The one-dimensional soft-Coulomb model of He₂

Four electrons on a continuous line repel by w(r) = 1/√(r² + 2.25), in atomic units. Fixed nuclei of charges 2 and 2 at x = −2.5 and 2.5 attract each with v(x) = −2/√((x + 2.5)² + 2.25) − 2/√((x − 2.5)² + 2.25). E is the lowest singlet, and E′ the lowest triplet. Nuclear repulsion is not included.

Bounds, including those on v, orbital energies and Onsager's cost, are rounded outwards (lower ones down, upper ones up). Gaps and the percentage recovered come from the printed numbers.

Cutting the line at ±21 with Neumann conditions can only lower E, and v ≥ −0.193 outside. With one, two, three or four electrons out there, their repulsion dropped and the rest bounded as below, the energy is at least −3.428 − 0.193 = −3.621, −2.683 − 2 × 0.193 = −3.069, −1.494 − 3 × 0.193 = −2.073 or −4 × 0.193 = −0.772. So a lower bound for |x| < 21 holds on the whole line, up to −3.621.

At the nuclei, v(2.5) = −2/√27.25 − 4/3 = −1.716. Inside the cuts, orbitals 1 to 6 have energies of at least −1.494, −1.404, −1.074, −0.845, −0.652, −0.508. Dropping w gives E ≥ −2 × 1.494 − 2 × 1.404 = −5.796.

Onsager: w is positive definite, so the four electrons with countercharges 1.6 and 1.6 at −2.5 and 2.5 have energy ≥ 0, self-terms included. In place of their repulsion, v becomes −0.4/√((x + 2.5)² + 2.25) − 0.4/√((x − 2.5)² + 2.25), at a cost of ½(4 + 1.6² + 1.6²)w(0) + 2.56w(5) ≤ 3.531. The new levels inside the cuts give E ≥ −2 × 0.275 − 2 × 0.195 − 3.531 = −4.471, recovering 69% of w's effect (about 1.91).

A preliminary trial state gives E ≤ −3.88. Bazley's inequality w ≥ P[P(w + c)⁻¹P]⁻¹P − c holds for any projection P and shift c > 0. If P keeps the orbital products with energy under the cutoff −3.88 + 6c, all others stay at or above −3.88, and a finite matrix gives the bound. Projected singly, the pairs in the orbitals (1,1,2,2), even or odd under exchange, would trade means for harmonic means:
pair | number | ⟨w⟩ | 1/⟨1/(w + 0.02)⟩ − 0.02
(1,1) even | 1 | 0.402 | 0.334
(1,2) odd | 3 | 0.378 − 0.135 ≈ 0.243 | 0.221
(1,2) even | 1 | 0.378 + 0.135 ≈ 0.513 | 0.473
(2,2) even | 1 | 0.376 | 0.285
First order is about −5.796 + 0.402 + 3 × 0.243 + 0.513 + 0.376 ≈ −3.776. The cutoff −3.76 keeps 208 singlets and gives −3.892. The best trial state's main configurations in the first eight orbitals have these uncertified weights.
orbitals | energy | in that matrix's lowest state | in the best trial state
(1,1,2,2) | −2 × 1.494 − 2 × 1.404 = −5.796 | 0.8018 | 0.7994
(1,2,2,3) | −1.494 − 2 × 1.404 − 1.074 = −5.376 | 0.1016 | 0.1001
(1,1,2,4) | −2 × 1.494 − 1.404 − 0.845 = −5.237 | 0.0712 | 0.0725
(1,2,2,5) | −1.494 − 2 × 1.404 − 0.652 = −4.954 | 0.0119 | 0.0125
(1,1,3,3) | −2 × 1.494 − 2 × 1.074 = −5.136 | 0.0026 | 0.0028
(1,1,2,6) | −2 × 1.494 − 1.404 − 0.508 = −4.900 | 0.0025 | 0.0027
(1,2,3,4) | −1.494 − 1.404 − 1.074 − 0.845 = −4.817 | 0.0025 | 0.0025
all others | – | 0.0059 | 0.0075

Rayleigh–Ritz with walls at ±21 gives upper bounds, and gaps are relative to w's effect, 1.91.
c | cutoff | Neumann states | lower | upper | gap | time
0.02 | −3.76 | 208 | −3.8920 | −3.8870 | 0.26% | 0.19 s
0.1 | −3.28 | 553 | −3.8896 | −3.8875 | 0.11% | 0.41 s
0.2 | −2.68 | 1513 | −3.88856 | −3.88771 | 0.045% | 2.4 s
So −3.88856 ≤ E ≤ −3.88771. The trial state has ⟨Σw⟩ ≈ 1.80 and largest natural occupations 1.981, 1.980, 0.023, 0.014, with 2.00 and 2.00 electrons nearest to x = −2.5 and 2.5.

The same method encloses the other state.
state | bound without w (inside the cuts) | main orbitals and weight | lower | upper | minus E
lowest triplet | −5.466 | (1,1,2,3), 59% | −3.6405 | −3.6384 | [0.24721, 0.25016]

Moving the two nuclei gives:
distance | nuclear repulsion | that plus E | E′ − E
4 | 4w(4) = 0.9363 | [−3.1076, −3.1055] | [0.2236, 0.2291]
4.5 | 4w(4.5) = 0.8433 | [−3.1175, −3.1154] | [0.2366, 0.2421]
5 | 4w(5) = 0.766261 | [−3.12230, −3.12144] | [0.24721, 0.25016]
5.5 | 4w(5.5) = 0.7016 | [−3.1269, −3.1247] | [0.2513, 0.2573]
6.5 | 4w(6.5) = 0.5996 | [−3.1309, −3.1284] | [0.2556, 0.2622]
The total falls at each step outwards.